An electron in a fourfold-symmetric island with 13 facets

In nm, the crystal is cut out by z ≥ 0, x + y ≤ 2, x + y + z ≤ 3 and x + 2z ≤ 5, with their images under x → −x, y → −y and x ↔ y. Bound the lowest eigenvalue λ of the continuum −∇² with hard walls, and the confinement energy 38.1λ/m meV for an effective mass of m = 0.13 electron masses.

Bounds are rounded outwards (lower ones down, upper ones up). Gaps, percentages and energies in meV come from the printed bounds.

facet | copies | corners | area | distance from (0, 0, 1) | copies×area/distance
z = 0 | 1 | (0, −2, 0), (2, 0, 0), (0, 2, 0), (−2, 0, 0) | 8 | 1 | 8
x + y = 2 | 4 | (2, 0, 0), (0, 2, 0), (0, 2, 1), (2, 0, 1) | 2√2 | √2 | 8
x + y + z = 3 | 4 | (2, 0, 1), (0, 2, 1), (0, 1, 2), (1/3, 1/3, 7/3), (1, 0, 2) | 5√3/3 | 2√3/3 | 10
x + 2z = 5 | 4 | (1/3, −1/3, 7/3), (1, 0, 2), (1/3, 1/3, 7/3), (0, 0, 5/2) | √5/6 | 3√5/5 | 10/9

The volume is 8/3 + 16/3 + 40/9 + 2/3 = 118/9, and a ball of that volume has a lower level (Faber–Krahn), so λ ≥ 4.612. A trial state that is constant on scaled copies of the surface gives λ ≤ π²Σ(area/distance)/(3×volume) ≈ π²×27.111/(3×13.111), at most 6.803.

The section at height z has the area S = 8 for 0 ≤ z ≤ 1, 18 − 12z + 2z² for 1 ≤ z ≤ 2, 2 + 4z − 2z² for 2 ≤ z ≤ 7/3 and 100 − 80z + 16z² for 7/3 ≤ z ≤ 5/2. By Faber–Krahn in the plane it costs at least V = (2.4048255…)²π/S, so the lowest level of −f″ + Vf is a lower bound. With each slab's least V, integrate −f″ + Vf = 4.78f downwards from f(5/2) = 0:

down to z | largest S | V ≥ | −f′/f
2.4 | 0.1600 | 113 | 13.4
2.3 | 0.6200 | 29.3 | 6.99
2.2 | 1.120 | 16.2 | 4.83
2.1 | 1.580 | 11.4 | 3.72
2 | 2.000 | 9.08 | 3.03
1.9 | 2.420 | 7.50 | 2.54
1.8 | 2.880 | 6.30 | 2.15
1.7 | 3.380 | 5.37 | 1.82
1.6 | 3.920 | 4.63 | 1.52
1.5 | 4.500 | 4.03 | 1.26
1.4 | 5.120 | 3.54 | 1.01
1.3 | 5.780 | 3.14 | 0.764
1.2 | 6.480 | 2.80 | 0.524
1.1 | 7.220 | 2.51 | 0.281
1 | 8.000 | 2.27 | 0.027
0.9 | 8.000 | 2.27 | −0.226
0.8 | 8.000 | 2.27 | −0.490
0.7 | 8.000 | 2.27 | −0.782
0.6 | 8.000 | 2.27 | −1.12
0.5 | 8.000 | 2.27 | −1.55
0.4 | 8.000 | 2.27 | −2.14
0.3 | 8.000 | 2.27 | −3.05
0.2 | 8.000 | 2.27 | −4.78
0.1 | 8.000 | 2.27 | −9.71
0 | 8.000 | 2.27 | −470

With no node, λ ≥ 4.78. Among states even under x → −x and y → −y, Liu's Crouzeix–Raviart bound (9044 faces) puts the first two levels above 5.03 and 10. Given the second, Lehmann–Goerisch turns each Ritz upper bound into a lower one, here with polynomials on 46 tetrahedra:

degree | functions | lower | upper | gap/upper | time
2 | 58 | 5.35 | 5.58 | 4.1% | 20 ms
3 | 199 | 5.4664 | 5.4758 | 0.17% | 30 ms
4 | 476 | 5.4708 | 5.4725 | 0.031% | 70 ms
6 | 1622 | 5.47170 | 5.47198 | 0.0051% | 0.3 s

With 5.47170 ≤ λ ≤ 5.47198, the energy is 1603.62 to 1603.72 meV, of which Faber–Krahn proves 84% and the slices 87%. The lowest level that is odd under x → −x lies in [9.9668, 9.9738], by the same method, so it is 1317.3 to 1319.5 meV higher.